Magnetization curves of an Ising model on the edge-centred cubic lattice, with J₁, J₂ and J₃

The infinite edge-centred cubic lattice consists of the integer points (x, y, z) with no odd coordinate (type A) or one (type B), with metric R² = x² + y² + z². Each site has a spin σ = ±1, and H = Σ J σᵢσⱼ, counting each pair once, with couplings labelled by symmetry class.

class | R² | example | pairs per site
1 | 1 | (0,0,0) to (1,0,0), A–B | 3/2
2 | 2 | (1,0,0) to (0,1,0), B–B | 3
3 | 4 | (0,1,0) to (2,1,0), B–B, no site at its midpoint | 3/2

Bound the least energy per site E₀ at each magnetization M from 0 to 1, for (J₁, J₂, J₃) = (3, 2, 1), (6, 2, 3) and (4, 1, 4).

With spatial averages M = ⟨σ⟩ and C = ⟨σᵢσⱼ⟩, the energy per site is E = (3/2)J₁C₁ + 3J₂C₂ + (3/2)J₃C₃. An inequality that holds in every state of a small cluster can be averaged over all the cluster's symmetry images. That makes it a linear constraint on these moments in any configuration, periodic or not. Below, a, b, c, … are the values on a cluster's sites, in order, and brackets give the classes of their pairs. Coexisting domains of two structures attain the chord between their points (M, E). Kanamori's method proves a chord to be E₀ by writing E minus the chord as a sum of nonnegative terms. Overall M = (M_A + 3M_B)/4.

For (3, 2, 1), E = (9/2)C₁ + 6C₂ + (3/2)C₃. A search of periodic cells suggests these structures, with moments (M_A, M_B, C₁, C₂, C₃):
I: σ = −1 only at (0,0,0), (0,2,0), (1,2,0), (0,0,1), (0,1,2), (1,2,2), (0,3,2), (0,0,3), with periods (2,0,2), (2,0,−2), (0,4,0) (16-site cell); (0, 0, −1/3, −1/3, −1/3); M = 0, E = −4
II: σ = −1 only at (0,0,0), (2,1,0), (1,2,0), (2,0,1), (0,2,1), (1,0,2), (0,1,2), with periods (2,2,2), (2,−2,2), (−2,2,2) (16-site cell); (1/2, 0, −1/2, 0, −1); M = 1/8, E = −15/4
III: σ = −1 only at (0,1,0), (1,0,2), with periods (2,0,0), (0,2,0), (0,0,4) (8-site cell); (1, 1/3, 1/3, −1/3, 1/3); M = 1/2, E = 0
IV: σ = −1 only at (2,1,0), (2,3,0), (0,0,1), (1,2,2), (3,2,2), (0,0,3), with periods (4,0,0), (0,4,0), (0,0,4) (32-site cell); (1, 1/2, 1/2, 0, 0); M = 5/8, E = 9/4
V: σ = +1 everywhere; (1, 1, 1, 1, 1); M = 1, E = 12

On the right triangle a (1,0,0), b (0,1,0), c (2,1,0) [types BBB; ab, ac in class 2; bc in 3], ⟨(a+b+c)²⟩ = 3 + 4C₂ + 2C₃ ≥ 1, as the sum is odd, so L₁ = 1 + 2C₂ + C₃ ≥ 0.
On the right triangle a (0,0,0), b (1,0,0), c (0,1,0) [types ABB; ab, ac in 1; bc in 2], (a+b+c)² ≥ 1 gives L₂ = 1 + 2C₁ + C₂ ≥ 0.
On the tetrahedron a (0,0,0), b (1,0,0), c (0,1,0), d (0,0,1) [types ABBB; ab, ac, ad in 1; bc, bd, cd in 2], ⟨(a+b+c+d−1)²⟩ = 5 − 2M_A − 6M_B + 6C₁ + 6C₂ ≥ 1, so L₃ = 2 − M_A − 3M_B + 3C₁ + 3C₂ ≥ 0.
Chord I–II is exact, as E − (2M − 4) = (3/2)L₁ + (3/2)L₂ + (1/2)L₃ ≥ 0.
On (0,0,0), (1,0,0) [types AB; in class 1], L₄ = ⟨(1−a)(1−b)⟩ = 1 − M_A − M_B + C₁ ≥ 0.
On the square a (1,0,0), b (0,1,0), c (2,1,0), d (1,2,0) [types BBBB; ab, ac, bd, cd in 2; ad, bc in 3], ⟨(a+b+c+d−1)²⟩ = 5 − 8M_B + 8C₂ + 4C₃ ≥ 1, so L₅ = 1 − 2M_B + 2C₂ + C₃ ≥ 0.
Chord II–III is exact, as E − (10M − 5) = L₃ + (3/2)L₄ + (3/2)L₅ ≥ 0.
On (1,0,0), (0,1,0) [types BB; in class 2], L₆ = ⟨(1−a)(1−b)⟩ = 1 − 2M_B + C₂ ≥ 0.
Chord III–IV is exact, as E − (18M − 9) = (9/2)L₄ + (3/2)L₅ + 3L₆ ≥ 0.
On (0,1,0), (2,1,0) [types BB; in class 3], L₇ = ⟨(1−a)(1−b)⟩ = 1 − 2M_B + C₃ ≥ 0.
Chord IV–V is exact, as E − (26M − 14) = (9/2)L₄ + 6L₆ + (3/2)L₇ + 2(1 − M_A) ≥ 0.

So in a field, with energy E − hM, M = 0 for 0 < h < 2, M = 1/8 for 2 < h < 10, M = 1/2 for 10 < h < 18, M = 5/8 for 18 < h < 26 and M = 1 for h > 26. A linear program at fixed M also bounds E₀, starting from the range that the one-site moments leave each term alone (Fréchet's inequalities). The table gives its bound at the M of I, II, III and IV as larger clusters are admitted, and the worst gap there, relative to the 4 by which I beats a random arrangement with the same M, which has E = 0.

M | 0 | 1/8 | 1/2 | 5/8 | gap
each term alone (Fréchet) | −12 | −39/4 | −1 | 9/4 | 200%
plus L on ≤ 3 sites | −9/2 | −9/2 | −1 | 9/4 | 25%
plus L on ≤ 4 sites | −4 | −15/4 | 0 | 9/4 | 0

For (6, 2, 3), E = 9C₁ + 6C₂ + (9/2)C₃. The candidates are:
VI: σ = +1 only at (0,0,0), (2,1,0), (1,2,0), (2,0,1), (0,2,1), (1,0,2), (0,1,2), with periods (2,2,2), (2,−2,2), (−2,2,2) (16-site cell); (−1/2, 0, −1/2, 0, −1); M = −1/8, E = −9
II: M = 1/8, E = −9
VII: σ = −1 only at (0,0,0), (1,2,0), (3,2,0), (2,0,1), (0,1,2), (2,2,2), (0,3,2), (2,0,3), with periods (4,0,0), (0,4,0), (0,0,4) (32-site cell); (1/2, 1/2, 0, 0, 0); M = 1/2, E = 0
IV: M = 5/8, E = 9/2
V: M = 1, E = 39/2

Chord VI–II is exact, as E + 9 = (3/4)L₁ + (9/2)L₂ + (15/4)(1 + C₃) ≥ 0.
Chord II–VII is exact, as E − (24M − 12) = (3/2)L₃ + (9/2)L₄ + (3/4)L₅ + (15/4)L₇ ≥ 0.
Chord VII–IV is exact, as E − (36M − 18) = 9L₄ + (3/4)L₅ + (9/2)L₆ + (15/4)L₇ ≥ 0.
Chord IV–V is exact, as E − (40M − 41/2) = 9L₄ + 6L₆ + (9/2)L₇ + (1 − M_A) ≥ 0.
So M = 1/8 for 0 < h < 24, M = 1/2 for 24 < h < 36, M = 5/8 for 36 < h < 40 and M = 1 for h > 40.

For (4, 1, 4), E = 6C₁ + 3C₂ + 6C₃. The candidates are:
VI: M = −1/8, E = −9
II: M = 1/8, E = −9
IV: M = 5/8, E = 3
V: M = 1, E = 15

Chord VI–II is exact, as E + 9 = 3L₂ + 6(1 + C₃) ≥ 0.
Chord II–IV is exact, as E − (24M − 12) = 6L₄ + (3/2)L₅ + (9/2)L₇ ≥ 0.
Chord IV–V is exact, as E − (32M − 17) = 6L₄ + 3L₆ + 6L₇ + 2(1 − M_A) ≥ 0.
So M = 1/8 for 0 < h < 24, M = 5/8 for 24 < h < 32 and M = 1 for h > 32.

The searches whose results were kept took 0.04 s, with candidate clusters and inequalities already listed.